Quantum bond vibrations in a C₁₉H₁₃ skeleton with two six-membered rings and two seven-membered rings

In a Su–Schrieffer–Heeger model without Coulomb terms, 19 π electrons in all, each of spin ½, move on 19 carbon atoms, bonded along 1–2–3–4–5–6–7–1, 4–11–12–13–14–15–16–17–18–19–9–10–11, 5–8–9, 10–15. The one-electron matrix h has −t on each of the 22 bonds, and each t is the coordinate of its own untruncated oscillator, with the potential (t − 1)²/κ and the quantum ω. In units of an unstrained bond's hopping, κ = 0.8 and ω = 0.05. Enclose the ground energy E, counted from the free oscillators' zero-point energy.

Bounds are rounded outwards (lower ones down, upper ones up), and both terms of a bond's energy are rounded so as to lower it. The tables' gaps come from the printed numbers.

At t = 1, det(x + h) = (x³ + x² − 2x − 1)(x¹⁶ − x¹⁵ − 19x¹⁴ + 18x¹³ + 143x¹² − 126x¹¹ − 551x¹⁰ + 438x⁹ + 1171x⁸ − 796x⁷ − 1378x⁶ + 725x⁵ + 851x⁴ − 281x³ − 234x² + 25x + 16). The occupied Hückel levels are −2.510, −2.069, −1.795, −1.629, −1.372, −1.247, −1.152, −0.894, −0.326, 0.286, the last singly, which before rounding give −25.701. A Lewis structure that doubles 2–3, 4–11, 5–8, 6–7, 9–10, 12–13, 14–15, 16–17, 18–19, at t = 1.8, gives E ≤ −9·2.8 = −25.2.

At any geometry the electrons' energy is at least −tr|X|, with X = h − μ, and tr|X| ≤ tr(A + XA⁻¹X)/2 for every matrix A > 0. That is quadratic in the t's, so H lies above a set of softened harmonic oscillators. For μ = 0 and a diagonal A, each atom adds −A/2. A bond gains −ct², with c the mean of 1/A on its two atoms, and its ground energy is −c/(1 − κc) + (ω/2)(√(1 − κc) − 1).
A = 2.3, as in McClelland's bound, gives E ≥ −19·1.15 − 22(0.6667 + 0.0049) = −36.6252. Better, take A = 2.2 on the 13 atoms with two bonds and 2.6 on the six atoms with three bonds:
nine bonds of type 2–2: c = 5/11, 1 − κc = 7/11, energy −0.7143 − 0.0051
eight bonds of type 2–3: c = 60/143, 1 − κc = 95/143, energy −0.6316 − 0.0047
five bonds of type 3–3: c = 5/13, 1 − κc = 9/13, energy −0.5556 − 0.0042
So E ≥ −(13·2.2 + 6·2.6)/2 − 9·0.7194 − 8·0.6363 − 5·0.5598 = −36.464.

From above, relaxing the bonds to t = 1 + κp, with p the bond order, moves the levels to −3.61, −3.02, −2.67, −2.42, −2.04, −1.80, −1.72, −1.35, −0.62, 0.38, at an elastic cost of 6.248. From the unrounded levels, that determinant gives E ≤ −31.881, and mixing in states with one phonon and one electron–hole pair gives E ≤ −31.928 (50 ms). The tables give upper minus lower bound relative to the upper bound's gain over Hückel, here 6.227. The choice A = |X|, with μ at the Fermi level, makes the inequality exact at one geometry, but here μ lies on the half-filled level, so |X| is singular. The first two rows are worked above, and the last bound is a separate certificate with a full matrix A.
A | E ≥ | gap
a number | −36.6252 | 75%
by number of bonds | −36.464 | 73%
optimized (0.4 s) | −32.294 | 5.9%

The optimized A leaves frequencies of 0.06 to 0.82 times ω. Against the determinant it loses 0.413, 47% of that in the potential's minimum and 53% in zero-point energy, while the phonon admixture gains 0.047. Uncertified:
bonds | relaxed t | mean t in the lower bound
1–2 | 1.55 | 1.51
1–7 | 1.40 | 1.44
2–3 | 1.50 | 1.51
3–4 | 1.44 | 1.44
4–5 | 1.43 | 1.41
4–11 | 1.37 | 1.37
5–6 | 1.31 | 1.36
5–8 | 1.51 | 1.47
6–7 | 1.64 | 1.58
8–9 | 1.49 | 1.51
9–10 | 1.39 | 1.37
9–19 | 1.36 | 1.35
10–11 | 1.45 | 1.44
10–15 | 1.42 | 1.42
11–12 | 1.44 | 1.45
12–13 | 1.58 | 1.56
13–14 | 1.48 | 1.50
14–15 | 1.53 | 1.52
15–16 | 1.31 | 1.32
16–17 | 1.66 | 1.65
17–18 | 1.36 | 1.36
18–19 | 1.64 | 1.64

one change | range of relaxed t | E ≥, optimized A | E ≤ | gap
ω = 0.03 | as above | −32.206 | −31.910 | 4.8%
ω = 0.3 | as above | −33.255 | −32.115 | 18%
ω = 0.5 | as above | −33.912 | −32.233 | 26%
ω = 1 | as above | −35.385 | −32.465 | 43%
κ = 0.1 | 1.05 to 1.08 | −26.553 | −26.475 | 10%
κ = 0.2 | 1.09 to 1.15 | −27.375 | −27.251 | 8.0%
κ = 0.3 | 1.13 to 1.23 | −28.193 | −28.027 | 7.1%
κ = 1.2 | 1.42 to 2.03 | −35.626 | −35.084 | 5.8%
κ = 1.5 | 1.48 to 2.33 | −38.155 | −37.476 | 5.8%